Is there a gap in a chain of 3 species with biased exchange?

Each site of an infinite chain has the states |0⟩, |1⟩, |2⟩, and H = Σhᵢ, where hᵢ acts on 2 consecutive sites as P₁ + P₂ + P₃ + (1/4)P₄, with orthogonal projectors on
P₁: |01⟩ − 3|10⟩
P₂: |02⟩ − 2|20⟩
P₃: |12⟩ − 2|21⟩
P₄: |22⟩
Bound Δ, the infimum of the positive spectrum over all finite defects and domain walls between zero-energy states.

All bounds are rounded outwards (lower ones down, upper ones up). The percentage after “at least” comes from the printed bounds, and is rounded down.

The moves conserve the counts N(1) and N(2). Up to period 3, the repeating patterns on which no term acts are 0 and 1.

Upper bounds. H maps a finite defect in such patterns only to other shapes and positions of it, and any positive level among these is at least Δ (z is the Bloch phase per step, tried at ±1). A search of hundreds of defects for low levels gave these examples:
- …000 1 000… only hops, in steps of 1. On it 10H = 10 − 3z − 3z⁻¹. At z = 1 this is 2/5.
- …000 2 000… only hops, in steps of 1. On it 5H = 5 − 2z − 2z⁻¹. At z = 1 this is 1/5.

On 3 sites, h₁+h₂ splits the strings on which it acts into connected classes:
001 010 100 (and 1 more with this spectrum): [[1,−3,0], [−3,10,−3], [0,−3,9]]/10, eigenvalues 0, 7/10, 13/10
002 020 200 (and 1 more with this spectrum): [[1,−2,0], [−2,5,−2], [0,−2,4]]/5, eigenvalues 0, 3/5, 7/5
012 021 102 120 201 210: [[3,−4,−3,0,0,0], [−4,10,0,0,−4,0], [−3,0,11,−4,0,0], [0,0,−4,10,0,−4], [0,−4,0,0,9,−3], [0,0,0,−4,−3,17]]/10, eigenvalues 0, 3/5 (×2), 7/5 (×2), 2
022 202 220 (and 1 more with this spectrum): [[9,−8,0], [−8,20,−8], [0,−8,21]]/20, characteristic polynomial 400x³ − 1000x² + 661x − 93, eigenvalues 0.192, 0.804, 1.50
222: 1/2

Lower bounds. Let εₘ be the least nonzero level of m consecutive terms with open ends. Terms more than 1 apart commute, so their products are ≥ 0, and ‖h‖ ≤ 1. Squaring the block and adding its translates, as Knabe did, then gives Δ ≥ (mεₘ − 1)/(m − 1), which no length below makes positive. Gosset and Mozgunov's weights j(m + 1 − j) on the terms give (28/27)(ε₆ − 3/28) at m = 6. A semidefinite program also finds a γ for which H² − γH splits into positive m-term pieces and positive distant products, so Δ ≥ γ.
m | largest matrix | εₘ ≥ | in the class of | Gosset–Mozgunov | unknowns in the program | γ | seconds
2 | 6 | 0.1923 | 022 | none | 4 | 0.199999 | 0.05
3 | 12 | 0.1733 | 0022 | none | – | not run | 0.01
4 | 30 | 0.1657 | 00022 | none | – | not run | 0.02
5 | 90 | 0.1623 | 000022 | 0.0212 | – | not run | 0.05
6 | 210 | 0.1607 | 0000022 | 0.0555 | – | not run | 0.2

A short certificate, checked exactly, is M = {h₁,h₂} + ΣᵢΣ_P aᵢ(P) g(P) Pᵢ ≥ 0, where h = Σg(P) P:
projector | g | a₁, a₂ | g − Σa
P₁ | 1 | 1/2, 3/10 | 1/5
P₂, P₃ | 1 | 2/5, 2/5 | 1/5
P₄ | 1/4 | −1/2, 11/20 | 1/5
The anticommutators have total weight 1 at distance 1, as in H², and farther terms commute and have products ≥ 0. So the translates of M add up to at most H² − (1/5)H, and Δ ≥ 1/5. On each class of connected states on which a term acts, M is
001 010 100 (and 1 more with this spectrum): [[3,−12,9], [−12,50,−42], [9,−42,45]]/100, characteristic polynomial x(5000x² − 4900x + 273), eigenvalues 0, 0.0593, 0.921
002 020 200 (and 1 more with this spectrum): [[2,−6,4], [−6,18,−12], [4,−12,8]]/25, eigenvalues 0 (×2), 28/25
012 021 102 120 201 210: [[17,−28,−27,12,16,0], [−28,72,12,0,−52,12], [−27,12,89,−60,0,16], [12,0,−60,72,12,−84], [16,−52,0,12,51,−57], [0,12,16,−84,−57,203]]/100, characteristic polynomial x²(25x − 28)(100x³ − 392x² + 327x − 6), eigenvalues 0 (×2), 0.0188, 28/25, 1.17, 2.73
022 202 220 (and 1 more with this spectrum): [[127,−136,64], [−136,288,−232], [64,−232,238]]/400, eigenvalues 0.0148, 0.252, 1.37
222: 11/80

The certificate meets the last defect's level, so Δ = 1/5 exactly. The level ε₆ ≤ 0.1608, with <1, 1, 3, 8, 20, 68% of its energy on successive terms (averaged over its degenerate states), lies at least 19% below Δ: the ends put it inside the bulk gap.